Quenched free energy of a disordered hard-core gas on a chain

No two neighbouring sites of an infinite chain may both be occupied. A step adds a site, with weight u if occupied or v if empty. Steps are independently of type A with (u, v) = (1, 2) or B with (u, v) = (2, 1), with probabilities 2/3 and 1/3. Bound γ = lim ⟨ln Z⟩/N = −βf per step.

Bounds are rounded outwards (lower ones down, upper ones up), and the gaps between them come from the printed numbers.

The state is the last site, empty or occupied. From the old state (row) to the new (column), the transfer matrices are A = [2 1; 2 0] and B = [1 2; 1 0].

By Jensen, averaging Z itself bounds γ from above: (2/3)A + (1/3)B = [5 4; 5 0]/3 has the characteristic polynomial 9λ² − 15λ − 20 and top eigenvalue (5 + √105)/6 ≈ 2.5412, so γ ≤ 0.9327. Multiplying each type's matrix by some c > 0 only adds ⟨ln c⟩ to γ, but can improve this annealed bound (Morita). Annealing shifts the types' frequencies to 0.723 and 0.277, and c = (3, 4) counters that. It gives [16 14; 16 0]/3, with eigenvalue (8 + 12√2)/3 ≈ 8.3235, and subtracting (2/3) ln 3 + (1/3) ln 4 leaves γ ≤ 0.9246. Such weights on runs of 2, 3 and 4 steps give 0.924058, 0.9239963 and 0.9239889. From below, ln Z is convex in the entries' logarithms, so each entry may be replaced by its geometric mean: [1.5874 1.2599; 1.5874 0] has eigenvalue 2.4154, and γ ≥ 0.8818.

End the product of matrices with the column e = (3, 2), which doesn't change γ. A step M after the k steps W multiplies Z by a weighted mean of the ratios of WMe's components to We's, whatever came earlier. So the mean logarithms of the least and greatest ratio bound γ.
k = 0: Ae = (8, 6): 8/3 to 3; Be = (7, 3): 3/2 to 7/3. So (2/3) ln(8/3) + (1/3) ln(3/2) ≤ γ ≤ (2/3) ln 3 + (1/3) ln(7/3), or 0.789 ≤ γ ≤ 1.015.
k = 1: AAe = (22, 16): 8/3 to 11/4; ABe = (17, 14): 17/8 to 7/3; BAe = (20, 8): 8/3 to 20/7; BBe = (13, 7): 13/7 to 7/3. So (2/3) ln(8/3) + (2/9) ln(17/8) + (1/9) ln(13/7) ≤ γ ≤ (4/9) ln(11/4) + (1/3) ln(7/3) + (2/9) ln(20/7), or 0.890 ≤ γ ≤ 0.966.
k = 2: AAAe = (60, 44): 30/11 to 11/4; AABe = (48, 34): 17/8 to 24/11; ABAe = (48, 40): 48/17 to 20/7; ABBe = (33, 26): 13/7 to 33/17; BAAe = (54, 22): 27/10 to 11/4; BABe = (45, 17): 17/8 to 9/4; BBAe = (36, 20): 36/13 to 20/7; BBBe = (27, 13): 13/7 to 27/13. So 0.909 ≤ γ ≤ 0.935.
k = 3: AAAAe = (164, 120): 30/11 to 41/15; AAABe = (130, 96): 13/6 to 24/11; AABAe = (136, 96): 48/17 to 17/6; AABBe = (92, 66): 23/12 to 33/17; ABAAe = (130, 108): 27/10 to 65/24; ABABe = (107, 90): 107/48 to 9/4; ABBAe = (92, 72): 36/13 to 92/33; ABBBe = (67, 54): 67/33 to 27/13; BAAAe = (148, 60): 30/11 to 74/27; BAABe = (116, 48): 58/27 to 24/11; BABAe = (128, 48): 48/17 to 128/45; BABBe = (85, 33): 17/9 to 33/17; BBAAe = (98, 54): 27/10 to 49/18; BBABe = (79, 45): 79/36 to 9/4; BBBAe = (76, 36): 36/13 to 76/27; BBBBe = (53, 27): 53/27 to 27/13. So 0.9204 ≤ γ ≤ 0.9286.

Gaps are relative to the plain annealed bound's excess over the last row's midpoint, 0.0087.
k | sequences | γ ≥ | γ ≤ | gap | time
3 | 16 | 0.9204 | 0.9286 | 94% | <0.01 s
4 | 32 | 0.9224 | 0.9252 | 32% | <0.01 s
5 | 64 | 0.92360 | 0.92449 | 10% | <0.01 s
6 | 128 | 0.92382 | 0.92412 | 3.4% | <0.01 s
7 | 256 | 0.923945 | 0.924042 | 1.1% | <0.01 s
8 | 512 | 0.923970 | 0.924002 | 0.37% | <0.01 s
10 | 2,048 | 0.9239859 | 0.9239894 | 0.040% | <0.01 s
12 | 8,192 | 0.92398766 | 0.92398804 | 0.0044% | 0.04 s

The periodic chain ABA = [14 3; 12 2] grows at 0.9342 per step, above γ. Long pure stretches, with eigenvalues 1 + √3 and 2, give 0.9011, below γ.